2 particles with the logarithmic repulsion −ln r in a periodic 2D cell

2 identical classical particles lie in a periodic cell of area 2, which is a √3 : 2 rectangle. They and their images interact by v(r) = −ln r, in a uniform neutralizing background. Enclose e₀, the least value of the energy per particle e.

Bounds, including those on the frustration, are rounded outwards (lower ones down, upper ones up). Gaps come from the printed bounds.

The edges are 1.316, 1.52, and the wave exp(2πik·x) with indices (n₁ n₂) has k² = q/6.928, where q = 4n₁² + 3n₂². Take Ewald's split v = s + w with s = ½E₁(πr²), and let a hat denote the Fourier transform. Then e = b + ½ Σ s(r) + ½ Σ m ŵ(k). The first sum is over a particle's partners and images, averaged over particles, and the second over k ≠ 0, with m = |Σ exp(2πik·x)|²/4. The constant is b = [−ŝ(0) − w(0)]/2 = −0.680486388. Both sums are nonnegative, and a particle's own images give 0.000387, so e₀ ≥ −0.6801.

A Bravais lattice fits if its reciprocal basis has integer indices with determinant ±2. The best found are:
basis | q | first three r (partners) | ½ Σ s | ½ Σ m ŵ | e, at most
(1 1) (1 −1) | 7, 7 | 1.005 (4), 1.316 (2), 1.52 (2) | 0.010854548 | 0.013625415 | −0.65600642
(1 0) (0 2) | 4, 12 | 0.76 (2), 1.316 (2), 1.52 (6) | 0.0322 | 0.0455 | −0.6027
(0 1) (2 0) | 3, 16 | 0.658 (2), 1.316 (2), 1.52 (2) | 0.062 | 0.095 | −0.523
None of 303 numerical descents beats the first.

Following Delsarte and Yudin, move a function g(x) = Σ g_k cos(2πk·x)/2 from the first sum to the second. Both stay nonnegative if g lies below s summed over images and g_k ≥ −ŵ(k), and the bound rises by [g₀ − g(0)]/2. Linear programs find g, and Taylor bounds on boxes prove the inequality. Gaps are relative to the 0.0245 between b and the upper bound. Unused waves have g_k = 0, so their ½ Σ m ŵ is dropped, which is listed for the best trial on the same scale. The relaxed (dual) optimum can give an unused wave an impossible m ≤ −0.002, and the first with k² < 5.5 is named.
q up to | waves | lower bound | gap | dropped | violated | seconds
4 | 4 | −0.6697 | 56% | 56% | – | 0.03
7 | 8 | −0.656454 | 1.8% | 1.8% | – | 0.03 (second of two passes)
12 | 10 | −0.6560555 | 0.20% | 0.20% | – | 0.03
19 | 20 | −0.65600674 | 0.0013% | under 0.1% | – | 0.04 (second of two passes)
So −0.65600674 ≤ e₀ ≤ −0.65600642. The smallest gaps also reflect the solver's tolerance, which tightens from row to row.

The waves of the best certificate, with m averaged over those related by symmetry (uncertified; 0 means zero within the solvers' tolerance):
indices | number | q | k | ŵ | ŵ + g_k | m, relaxed | m, trial
(0 1) | 2 | 3 | 0.658 | 0.0943 | 0.0023 | 0 | 0
(1 0) | 2 | 4 | 0.760 | 0.0449 | 0.00063 | 0 | 0
(1 1) | 4 | 7 | 1.005 | 0.00659 | 0 | 1 | 1
(0 2) | 2 | 12 | 1.316 | 0.000398 | 0 | 1 | 1
(1 2) | 4 | 16 | 1.520 | 4.87×10⁻⁵ | 0.00019 | 0 | 0
(2 0) | 2 | 16 | 1.520 | 4.87×10⁻⁵ | 0 | 1 | 1
(2 1) | 4 | 19 | 1.656 | 1.05×10⁻⁵ | 0.00014 | 0 | 0

The infinite triangular crystal has e = −0.66055871. This cell provably frustrates it, by between 0.00455 and 0.00456 per particle.